Bottom of the lowest band, from local energies, in an oblique lattice with plane group p1

A particle in the infinite continuum has H = −∇² + V, where

V = 0.5 C₁ − 0.4 C₂ − 0.2 C₃
C₁ = cos x
C₂ = cos y
C₃ = sin(x + y)

The coordinates are the phases bᵢ·r of the cell's reciprocal basis, so ∇² = ∂x² + 0.5∂x∂y + 2∂y², with energies in units of ħ²b₁²/2m. Reciprocal vectors G = (h, j) have integer entries, and |G|² = h² + 0.5hj + 2j². Bound the least energy E₀, which is measured from V's mean.

Bounds are rounded outwards (lower ones down, upper ones up). Percentages come from the printed numbers.

Term by term V ≥ −(0.5×1 + 0.4×1 + 0.2×1) = −1.1, and subdividing the cell proves V ≥ v = −0.976. To improve on E₀ ≥ −0.976, write H = (∇ + ∇S)†·(∇ + ∇S) + ε, with S real and periodic. Here ε = V + ∇²S − |∇S|² is the local energy of exp(−S). The first term is nonnegative and annihilates exp(−S), so min ε ≤ E₀ ≤ max ε (Barta).

Build S from C₁, C₂ and C₃. Each symmetrized wave C below has −∇²C = tC, so its coefficient in ∇Cᵢ·∇Cⱼ is that in CᵢCⱼ times (tᵢ + tⱼ − t)/2.

wave | t | size at most
C₁ | 1 | 1
C₂ | 2 | 1
C₃ | 3.5 | 1
C₄ = sin x | 1 | 1
C₅ = sin y | 2 | 1
C₆ = cos(x − y) | 2.5 | 1
C₇ = cos(x + y) | 3.5 | 1
C₈ = cos 2x | 4 | 1
C₉ = sin(2x + y) | 7 | 1
C₁₀ = cos 2y | 8 | 1
C₁₁ = sin(x + 2y) | 10 | 1
C₁₂ = cos(2x + 2y) | 14 | 1

C₁² = 1/2 + (1/2) C₈, so |∇C₁|² = 1/2 − (1/2) C₈
C₁C₂ = (1/2) C₆ + (1/2) C₇, so ∇C₁·∇C₂ = (1/8) C₆ − (1/8) C₇
C₁C₃ = (1/2) C₅ + (1/2) C₉, so ∇C₁·∇C₃ = (5/8) C₅ − (5/8) C₉
C₂² = 1/2 + (1/2) C₁₀, so |∇C₂|² = 1 − C₁₀
C₂C₃ = (1/2) C₄ + (1/2) C₁₁, so ∇C₂·∇C₃ = (9/8) C₄ − (9/8) C₁₁
C₃² = 1/2 − (1/2) C₁₂, so |∇C₃|² = 7/4 + (7/4) C₁₂

For S = s₁C₁ + s₂C₂ + s₃C₃, ε has mean −0.5 s₁² − s₂² − 1.75 s₃², and its terms include C₁ times 0.5 − s₁, C₂ times −0.4 − 2 s₂ and C₃ times −0.2 − 3.5 s₃.

The coefficients 0.5, −0.2 and −2/35 would make ∇²S cancel V. Tuned for a term-by-term estimate, S = 0.38 C₁ − 0.2 C₂ − 0.057 C₃ gives
ε = −0.11788575 + 0.12 C₁ − 0.0005 C₃ − 0.02565 C₄ + 0.027075 C₅ + 0.019 C₆ − 0.019 C₇ + 0.0722 C₈ − 0.027075 C₉ + 0.04 C₁₀ + 0.02565 C₁₁ − 0.00568575 C₁₂.
The waves add up to at most 0.3819 in size, so E₀ ≥ −0.500.

Tuned for the true minimum, S = 0.32 C₁ − 0.15 C₂ − 0.058 C₃ gives
ε = −0.079587 + 0.18 C₁ − 0.1 C₂ + 0.003 C₃ − 0.019575 C₄ + 0.0232 C₅ + 0.012 C₆ − 0.012 C₇ + 0.0512 C₈ − 0.0232 C₉ + 0.0225 C₁₀ + 0.019575 C₁₁ − 0.005887 C₁₂.
At (π, 0), ε ≈ −0.292, and subdivision proves −0.316 ≤ ε ≤ 0.28 everywhere.

Since min ε is concave in S, it can be maximized numerically, and then proved by subdivision. The listed waves join S in order of their terms' sizes in the last ε above. The shortfall is measured from the upper end of −0.15951 ≤ E₀ ≤ −0.15950, which Ritz's method and a Schur complement give in 415 fully symmetric functions (the ground state is positive, so it has that symmetry).

waves in S | rounded coefficients of C₁, C₂, C₃ | E₀ ≥ | relative shortfall | time
C₁, C₂ and C₃ | 0.31, −0.15, −0.057 | −0.316 | 98% | 46 ms
+ C₅, C₈ | 0.43, −0.18, −0.038 | −0.241 | 51% | 59 ms
+ C₄, C₉, C₁₀ | 0.43, −0.19, −0.046 | −0.208 | 30% | 63 ms
+ C₆, C₇, C₁₁, C₁₂ | 0.43, −0.19, −0.054 | −0.188 | 18% | 70 ms
+ 12 more from the previous row's ε | 0.45, −0.19, −0.055 | −0.175 | 9.7% | 0.2 s
+ 24 more from the previous row's ε | 0.46, −0.19, −0.054 | −0.1680 | 5.3% | 0.4 s

Add one wave to C₁, C₂ and C₃ and optimize again, for six of the nine others. C₄ with a rounded coefficient of −0.047 gives E₀ ≥ −0.285 (removing 20% of the shortfall), C₅ with 0.028 gives −0.283 (21%), C₈ with 0.023 gives −0.275 (26%), C₉ with −0.0085 gives −0.283 (21%), C₁₀ with 0.0078 gives −0.284 (20%) and C₁₁ with 0.0054 gives −0.284 (20%).

Second-order perturbation theory gives −0.5²×(1/2)/1 − 0.4²×(1/2)/2 − 0.2²×(1/2)/3.5 ≈ −0.1707, which is provably too low, by about 7.0% of |E₀|.